The occupation of 3b₁ in triplet TiH₂ from density matrices under an energy cap

TiH₂ lies in the yz plane, with z pointing from Ti along the bisector of its two equal bonds. It has Ti–H = 1.76 Å and ∠HTiH = 126°. Ĥ is the Coulomb Hamiltonian of 6 electrons (18 more are frozen) in 8 orbitals: 6a₁² 3b₂² 7a₁¹ 8a₁¹ of Hartree–Fock (ROHF) in def2-TZVP, and the 4 virtual combinations closest to the MINAO space. Its rounded integrals define a finite-basis problem, not the continuum one. Energies are in mEh, with totals counted from E(ROHF) = −849.517 Eh. The spin-averaged Fock levels are 6a₁ −403 (63% on H), 3b₂ −357 (89% on H), 7a₁ −87 (100% on Ti), 8a₁ −79 (100% on Ti), 3b₁ 194 (100% on Ti), 1a₂ 197 (100% on Ti), 9a₁ 225 (65% on Ti) and 4b₂ 233 (90% on Ti). Percentages are uncertified weights of orbitals on sets of like atoms and, below, of vectors in excitations i → a of the ROHF determinant (only the largest are listed).

ψ is the lowest of 366 ³A₁ states (in C₂v), and A is the occupation of 3b₁, the number of electrons in that orbital. Operators are projected on these states. Enclose ⟨A⟩ in ψ by semidefinite programs over the 337 elements of the spin-averaged one- and two-electron density matrices, given the electron number N, the spin S and an upper bound U on the energy. Only the mean of S² is imposed, which is weaker than working in the state of largest S_z. Bounds are rounded outwards. Widths are taken from the printed bounds; other table entries, intermediate steps and diagnostics use unrounded values.

The one-electron matrix of A has the rounded eigenvalues 0 (×7), 1. Filling the unrounded ones from either end with 4 up spins and 2 down spins gives A₋ = 0 ≤ A ≤ A₊ = 2. Every state has ⟨O†O⟩ ≥ 0 for O ~ aa (D), a†a† (Q) and a†a (G), and ⟨O†O + OO†⟩ ≥ 0 for aaa (T1) and a†aa (T2). For O ~ a†a that keep its spin and spatial symmetry, the eigenstate ψ also obeys 7 Brillouin equations ⟨[Ĥ, O]⟩ = 0 (B) and, being the lowest, stability, ⟨[O†, [Ĥ, O]]⟩ ≥ 0 (St). So ⟨A⟩ lies between the extremes of A over all density matrices that pass these tests and have ⟨Ĥ⟩ ≤ U; no gap is needed. With U = −15.13, from full CI, verified dual solutions give these intervals, whose widths are in units of 0.00149, the distance from ROHF's 0 to the uncertified true 0.00149:
conditions | largest block | seconds | energy ≥ | ⟨A⟩ | width
D and occupations ≤ 2 | 15 | 0.19 | −1008 | [A₋, A₊] | 1300
DQ | 15 | 0.27 | −284 | [A₋, 1.90] | 1300
DQG | 22 | 0.46 | −23.8 | [A₋, 1.05] | 700
DQG + B | 22 | 0.44 | −23.8 | [A₋, 1.05] | 700
DQG + T1 + T2 | 148 | 9.4 | −17.6 | [A₋, 0.67] | 450
DQG + T1 + T2 + B | 148 | 11 | −17.6 | [A₋, 0.67] | 450

B removes under 3% of the DQG width. It cannot raise the energy bound, since the relaxed set is closed under orbital rotations. T1 and T2 take the distance from that bound to U from 8.67 to 2.47, for which a square-root law predicts a width of 1.05×√(2.47/8.67) ≈ 0.56; it is 0.67. Keeping occupations between 0 and 2, DQG + B gives [A₋, 1.43] without D, [A₋, 1.14] without Q and [A₋, 1.90] without G.

On states of this N and S, with the squares O†O sorted by O's spin, the DQG certificate reads, with rounded multipliers, 1.05 − A ⪰ 0.0110(U − Ĥ) + squares, whose mean in ψ includes 66% from singlet G and 28% from singlet Q. DQG's extreme one-electron density matrices (uncertified) differ most in:
element | of A | at the minimum | in ψ | at the maximum
3b₁ | 1 | 0.000 | 0.001 | 1.044
7a₁ | 0 | 0.924 | 0.998 | 0.249
7a₁–8a₁ | 0 | 0.062 | 0.003 | −0.383
8a₁ | 0 | 0.884 | 0.993 | 0.676
The minimum has |⟨[Ĥ, O]⟩| = 0.28 for the rotation of 3b₂ into 4b₂, and a violated doublet T2 condition, led by a†(3b₂) a(6a₁) a(9a₁). The maximum has a violated doublet T2 condition, led by a†(3b₂) a(6a₁) a(9a₁).

Looser caps give these intervals, beside the extremes over genuine states under the same cap:
cap U | all ³A₁ states (uncertified) | DQG | DQG + B | DQG + B + St
none | – | [A₋, A₊] | [A₋, A₊] | [A₋, A₊]
0 (ROHF) | [0.00, 0.12] | [A₋, 1.19] | [A₋, 1.19] | [A₋, 1.19]
−14.7 (CISD) | [0.0000, 0.0072] | [A₋, 1.05] | [A₋, 1.05] | [A₋, 1.05]
−15.13 (full CI) | [0.0010, 0.0021] | [A₋, 1.05] | [A₋, 1.05] | [A₋, 1.05]